Gap of a frustration-free condensate with 3 modes

N bosons with annihilators a, b, c have the Hamiltonian H/N, where H = 3B₁†B₁ + B₂†B₂ + B₃†B₃ and
B₁ = a² − ac
B₂ = ac − b²
B₃ = b² − bc
Bound the least nonzero level Δ as N → ∞.

All bounds are rounded outwards (lower ones down, upper ones up). The percentage width comes from the printed bounds.

H is a sum of positive terms hᵢⱼ, one for each pair of particles. On monomials in the creation operators it acts by differentiation, and is an integer matrix. Two particles: H = [[6,−3,0,0], [−6,4,−2,0], [0,−1,4,−1], [0,0,−2,1]] on a²,ac,b²,bc; and H = 0 on any other pair. So a pair term has norm at most 9.509.

Upper bounds. A condensate φ on which every B vanishes has zero energy. Move one boson to an eigenvector of the weighted sum of ∇B∇Bᵀ/|φ|². That state is an eigenstate of H/N up to an error of order 1/√N, so each nonzero eigenvalue x is at least Δ. For example, by amplitudes a:b:c,
0:0:1 has [[4,0,0], [0,1,0], [0,0,0]], x(x − 1)(x − 4) = 0, so Δ ≤ 1.
1:1:1 has [[4,−2,−2], [−2,5,−3], [−2,−3,5]]/3, x(x − 2)(3x − 8) = 0, so Δ ≤ 2.

Lower bounds. H² sums products of pair terms that coincide (≥ 0), share one particle (T) or are disjoint (R ≥ 0). If T + tR ≥ κH for n particles and some fixed t, averaging over the n-subsets of N particles gives T + tR(n − 3)/(N − 3) ≥ κH(N − 2)/(n − 2). For large N the left side is at most H², so Δ ≥ κ/(n − 2). For n = 3, κ is the least generalized eigenvalue away from the zero mode. On the class of connected states on which H acts:
a³,a²b,a²c,ab²,abc,ac²,b³,b²c,bc²: H = [[18,0,−6,0,0,0,0,0,0], [0,6,0,0,−3,0,0,0,0], [−18,0,14,−2,0,−6,0,0,0], [0,0,−2,4,−1,0,0,0,0], [0,−6,0,−2,5,0,−6,0,0], [0,0,−6,0,0,8,0,−2,0], [0,0,0,0,−1,0,12,−2,0], [0,0,0,0,0,−2,−6,6,−2], [0,0,0,0,0,0,0,−2,2]], T = [[270,0,−132,6,0,36,0,0,0], [0,0,0,6,−3,0,0,0,0], [−396,0,218,−20,0,−72,0,6,0], [18,6,−20,2,−4,12,6,0,0], [0,−6,0,−8,12,0,−54,8,0], [108,0,−72,12,0,32,12,−12,0], [0,0,0,2,−9,4,102,−26,4], [0,0,6,0,4,−12,−78,30,−6], [0,0,0,0,0,0,12,−6,2]], 16κ⁸ − 504κ⁷ + 4474κ⁶ − 9809κ⁵ − 17917κ⁴ + 67012κ³ − 11724κ² − 68736κ + 36864 = 0, κ = −2.045
That proves nothing.

Lower bounds on Δ as n grows. Knabe's version uses only the n-particle gap ε and the pair term's norm, and the other columns are κ/(n − 2):
n | largest matrix | gap ε of H ≥ | Knabe (ε − 9.509)/(n − 2) | t = 0 | t = 1 | t = 100 | seconds
3 | 9 | 0.958 | none | fails (≈ −2.0) | fails (≈ −2.0) | fails (≈ −2.0) | 0.01
4 | 14 | 1.651 | none | fails (≈ −0.85) | fails (≈ −0.45) | 0.410 | 0.01
5 | 20 | 2.267 | none | fails (≈ −0.41) | fails (≈ −0.084) | 0.943 | 0.02
7 | 35 | 3.668 | none | fails (≈ −0.13) | 0.249 | 0.984 | 0.02
10 | 65 | 6.308 | none | 0.0320 | 0.499 | 0.9932 | 0.03
15 | 135 | 11.44 | 0.148 | 0.132 | 0.695 | 0.9963 | 0.08
25 | 350 | 21.72 | 0.530 | 0.206 | 0.826 | 0.9980 | 0.7

So 0.9980 ≤ Δ ≤ 1, a width of 0.20% of the upper bound. A worst state (uncertified) at n = 25, t = 100 has mean composition ≈0:4:96%, against 0:0:100% for the best condensate above.